Anticommutation bounds for Ising bonds with mixed axes in a field on a polyhedron of 12 triangles and 2 quadrilaterals

With Pauli matrices X, Y, Z on 10 sites, H is the sum of
−2XᵢXⱼ on i–j = 1–4, 1–10, 2–3, 3–5, 4–10, 5–6, 5–7, 6–7, 8–9, 8–10
−3ZᵢZⱼ on i–j = 1–2, 2–5, 2–7, 2–10, 3–4, 4–5, 4–9, 5–9, 6–9, 7–8, 7–10, 9–10
−2Zᵢ on every site
Bound its lowest eigenvalue E₀.

Bounds, including those on the stars' eigenvalues, are rounded outwards (lower ones down, upper ones up). Percentages come from the printed bounds.

The 32 terms alone give E₀ ≥ −20×2 − 12×3 = −76. If strings P anticommute in pairs, (Σ cP)² = Σ c². Split H into such groups, and add up their minima:
  −2X₁X₄ − 3Z₃Z₄ ≥ −√13
  −2X₁X₁₀ − 3Z₁Z₂ ≥ −√13
  −2X₂X₃ − 3Z₂Z₁₀ ≥ −√13
  −2X₃X₅ − 3Z₄Z₅ ≥ −√13
  −2X₄X₁₀ − 3Z₇Z₁₀ ≥ −√13
  −2X₅X₆ − 3Z₅Z₉ ≥ −√13
  −2X₅X₇ − 3Z₂Z₇ ≥ −√13
  −2X₆X₇ − 3Z₇Z₈ ≥ −√13
  −2X₈X₉ − 3Z₄Z₉ ≥ −√13
  −2X₈X₁₀ − 3Z₉Z₁₀ ≥ −√13
  the 12 terms left, one by one, ≥ −26
So E₀ ≥ −10×√13 − 2×3 − 10×2 ≥ −62.056.

Halving some terms between two groups does better:
  −X₁X₄ − 3Z₃Z₄ ≥ −√10
  −X₁X₄ − 2Z₄ ≥ −√5
  −X₁X₁₀ − 3Z₁Z₂ ≥ −√10
  −X₁X₁₀ − 2Z₁ ≥ −√5
  −X₂X₃ − 2Z₂ ≥ −√5
  −X₂X₃ − 2Z₃ ≥ −√5
  −X₃X₅ − 3Z₂Z₅ ≥ −√10
  −X₃X₅ − 3Z₅Z₉ ≥ −√10
  −X₄X₁₀ − 3Z₂Z₁₀ ≥ −√10
  −X₄X₁₀ − 3Z₉Z₁₀ ≥ −√10
  −X₅X₆ − 3Z₄Z₅ ≥ −√10
  −X₅X₆ − 2Z₅ ≥ −√5
  −X₅X₇ − 3Z₇Z₁₀ ≥ −√10
  −X₅X₇ − 2Z₇ ≥ −√5
  −X₆X₇ − 3Z₂Z₇ ≥ −√10
  −X₆X₇ − 3Z₆Z₉ ≥ −√10
  −X₈X₉ − 3Z₄Z₉ ≥ −√10
  −X₈X₉ − 3Z₇Z₈ ≥ −√10
  −X₈X₁₀ − 2Z₈ ≥ −√5
  −X₈X₁₀ − 2Z₁₀ ≥ −√5
  −2Z₆ ≥ −2
  −2Z₉ ≥ −2
So E₀ ≥ −12×√10 − 8×√5 − 2×2 ≥ −59.836.

Or split H into stars, each with the field on a site and half of each of its bonds. Their lowest eigenvalues are at least −4.032 for {1,3,6,8}, −8.063 for {2,9}, −6.801 for {4,7} and −7.159 for {5,10}, so E₀ ≥ −60.174.

From above, take a stabilizer state with Z₁ = Z₂ = Z₃ = Z₄ = Z₅ = Z₆ = Z₇ = Z₈ = Z₉ = Z₁₀ = +1. Then Z₁Z₂ = Z₁·Z₂ = +1, Z₂Z₅ = Z₂·Z₅ = +1, Z₂Z₇ = Z₂·Z₇ = +1, Z₂Z₁₀ = Z₂·Z₁₀ = +1, Z₃Z₄ = Z₃·Z₄ = +1, Z₄Z₅ = Z₄·Z₅ = +1, Z₄Z₉ = Z₄·Z₉ = +1, Z₅Z₉ = Z₅·Z₉ = +1, Z₆Z₉ = Z₆·Z₉ = +1, Z₇Z₈ = Z₇·Z₈ = +1, Z₇Z₁₀ = Z₇·Z₁₀ = +1 and Z₉Z₁₀ = Z₉·Z₁₀ = +1. The other 10 terms average 0, as each anticommutes with one of these (X₁X₄ with Z₁, X₁X₁₀ with Z₁, X₂X₃ with Z₂, X₃X₅ with Z₃, X₄X₁₀ with Z₄, X₅X₆ with Z₅, X₅X₇ with Z₅, X₆X₇ with Z₆, …). So E₀ ≤ −12×3 − 10×2 = −56.

Diagonalization certifies −57.23513 ≤ E₀ ≤ −57.23512. Relative to that upper bound, the groups are 4.5% off, the stars 5.1% and the stabilizer state 2.2%. A moment bound minimizes ⟨H⟩ requiring only ⟨O†O⟩ ≥ 0, for O in the span of 1 and:
  the 30 single Paulis (50 moments after symmetry): E₀ ≥ −62.587, 9.4% off
  the 32 terms, knowing only which anticommute (Lovász): E₀ ≥ −59.465, 3.9% off
  the terms, with their true products (194 moments): E₀ ≥ −57.901, 1.2% off
  + all strings on a site or bond (950 moments, 0.8 s): E₀ ≥ −57.2357, 0.0010% off
  + products of touching terms (1530 moments, 3 s): E₀ ≥ −57.2352, <0.001% off
  + products of any two terms (4983 moments, 130 s): E₀ ≥ −57.2352, <0.001% off

Uncertified means of each type of term:
term | Lovász | last relaxation | a ground state
XX | 0.336 | 0.129 | 0.129
ZZ | 0.942 | 0.971 | 0.971
Z | 0.942 | 0.984 | 0.984